Sturmian bounds for H₅⁴⁺ as a piece of the body-centred cubic lattice

Nuclei 1–5, each of charge 1, are fixed at (0,0,1), (0,2,1), (1,1,0), (1,1,2) and (2,2,1), in units of 3/√3. An electron in ℝ³, at distances r₁, …, r₅ from them, has H = −½Δ − 1/r₁ − … − 1/r₅ in atomic units. We enclose its ground energy E.

Bounds are rounded outwards (lower ones down, upper ones up), and the ratios Mv/v up for E's lower bound and down for its upper one. Gaps and percentages of −E come from the printed bounds.

The point group C₂v makes the sites within {1,5} and {3,4} equivalent. The table gives the distances Rᵢⱼ, the potential of the other charges Zⱼ, and ⟨H⟩ (rounded up) in each nucleus's own 1s orbital. Distances, overlaps and matrices are shown rounded, but used unrounded.
site | to 1 | to 2 | to 3 | to 4 | to 5 | Σ Zⱼ/Rᵢⱼ | 1s energy
1 | 0 | 3.46 | 3 | 3 | 4.90 | 1.16 | −1.65
2 | 3.46 | 0 | 3 | 3 | 3.46 | 1.24 | −1.73
3 | 3 | 3 | 0 | 3.46 | 3 | 1.29 | −1.77
Site 3 gives E ≤ −1.77, and merging all 5 units of charge gives E ≥ −12.5.

In the inner product of −½Δ + k²/2, k/rᵢ = Σₙ Pᵢₙ/n, where Pᵢₙ projects on the n² Sturmians of shell n about site i (hydrogen orbitals, all with exponent k). So H ≥ −k²/2 exactly when K = Σ ZᵢPᵢₙ/n is at most k (Birman–Schwinger). Past shell N, replacing 1/n by 1/(N+1) raises K and gives a lower bound on E, while replacing it by 0 gives an upper bound. As Σₙ Pᵢₙ = 1, either leaves a finite matrix.

For N = 1, K ≤ 2.5 + ½Σ ZᵢPᵢ₁, and that sum's nonzero eigenvalues are those of Mᵢⱼ = S(Rᵢⱼ)Zⱼ, with the overlap S(R) = (1+kR)e^(−kR). For a positive v, the top one lies between the least and greatest (Mv)ᵢ/vᵢ (Collatz–Wielandt). At k = 3.05, S(3) = 0.0011 and the rest are under 0.0005. With v = 1 the greatest ratio is 1.004. So K ≤ 2.5 + 1.004/2 ≤ 3.05, and E ≥ −4.65125.
For the upper bound, K ≥ Σ ZᵢPᵢ₁. At k = 1.3, S(3) = 0.099, S(3.46) = 0.061 and S(4.90) = 0.013. Here are M, with its columns summed over equivalent sites, and a v:
M | 1,5 | 2 | 3,4 | v | Mv/v
1 | 1.013 | 0.061 | 0.198 | 6 | 1.315
2 | 0.122 | 1 | 0.198 | 7 | 1.302
3 | 0.198 | 0.099 | 1.061 | 7 | 1.330
So K reaches 1.302 ≥ 1.3, and E ≤ −0.845.

More shells, with k tuned, give these bounds in interval arithmetic. Only functions invariant under C₂v are needed, as the ground state is positive.
N | functions | tail 5/(N+1) | lower | upper | gap/(−E) | time
1 | 3 | 5/2 | −4.51 | −0.85 | 181% | 20 ms
2 | 11 | 5/3 | −2.77 | −1.24 | 76% | 10 ms
3 | 27 | 5/4 | −2.20 | −1.66 | 27% | 10 ms
4 | 53 | 1 | −2.08 | −1.91 | 8.4% | 20 ms
6 | 146 | 5/7 | −2.034 | −1.996 | 1.9% | 30 ms
8 | 310 | 5/9 | −2.025 | −2.008 | 0.84% | 70 ms
12 | 931 | 5/13 | −2.0208 | −2.0158 | 0.25% | 0.7 s
15 | 1732 | 5/16 | −2.0199 | −2.0171 | 0.14% | 2.5 s
From N = 8 to 15 the gap falls like N^−2.9. The upper bound passes site 3's −1.77 by N = 4. An uncertified Ritz calculation in 251 Gaussians gives −2.0188.

A cut only misprices the weight beyond it. Here, uncertified, are the N = 15 trial state's weights ⟨Pᵢₙ⟩ in percent, the Gaussians' ⟨1/rᵢ⟩ = −∂E/∂Zᵢ, and the same derivative of the N = 2 lower bound.
site | n=1 | 2 | 3 | 4 | 5 | 6 | n>6 | ⟨1/rᵢ⟩ | at N=2
1 | 6.6 | 13.1 | 26.7 | 31.3 | 14.5 | 2.3 | 5.5 | 0.408 | 0.981
2 | 14.2 | 20.9 | 30.2 | 24.0 | 5.2 | 1.3 | 4.2 | 0.514 | 1.05
3 | 18.0 | 22.6 | 27.9 | 20.7 | 5.3 | 1.4 | 4.1 | 0.551 | 1.12
So ⟨−½Δ⟩ ≈ −2.019 + 2×0.408 + 0.514 + 2×0.551 ≈ 0.41. Cutting only some sites from 8 shells to 2 drops the lower bound from −2.025 to −2.237 for {1,5} (11% of −E), −2.158 for {3,4} (6.6%) and −2.090 for {2} (3.2%).

Taking one nucleus away, with the others fixed, releases its repulsion less the rise in E:
removed | N | new E | repulsion lost | net energy released
1 | 16 | [−1.6797, −1.6776] | [1.1594, 1.1595] | [0.8171, 0.8221]
2 | 16 | [−1.6187, −1.6162] | [1.2440, 1.2441] | [0.8403, 0.8457]
3 | 11 | [−1.6142, −1.6078] | [1.2886, 1.2887] | [0.8765, 0.8858]
Losing nucleus 3 provably releases most among these.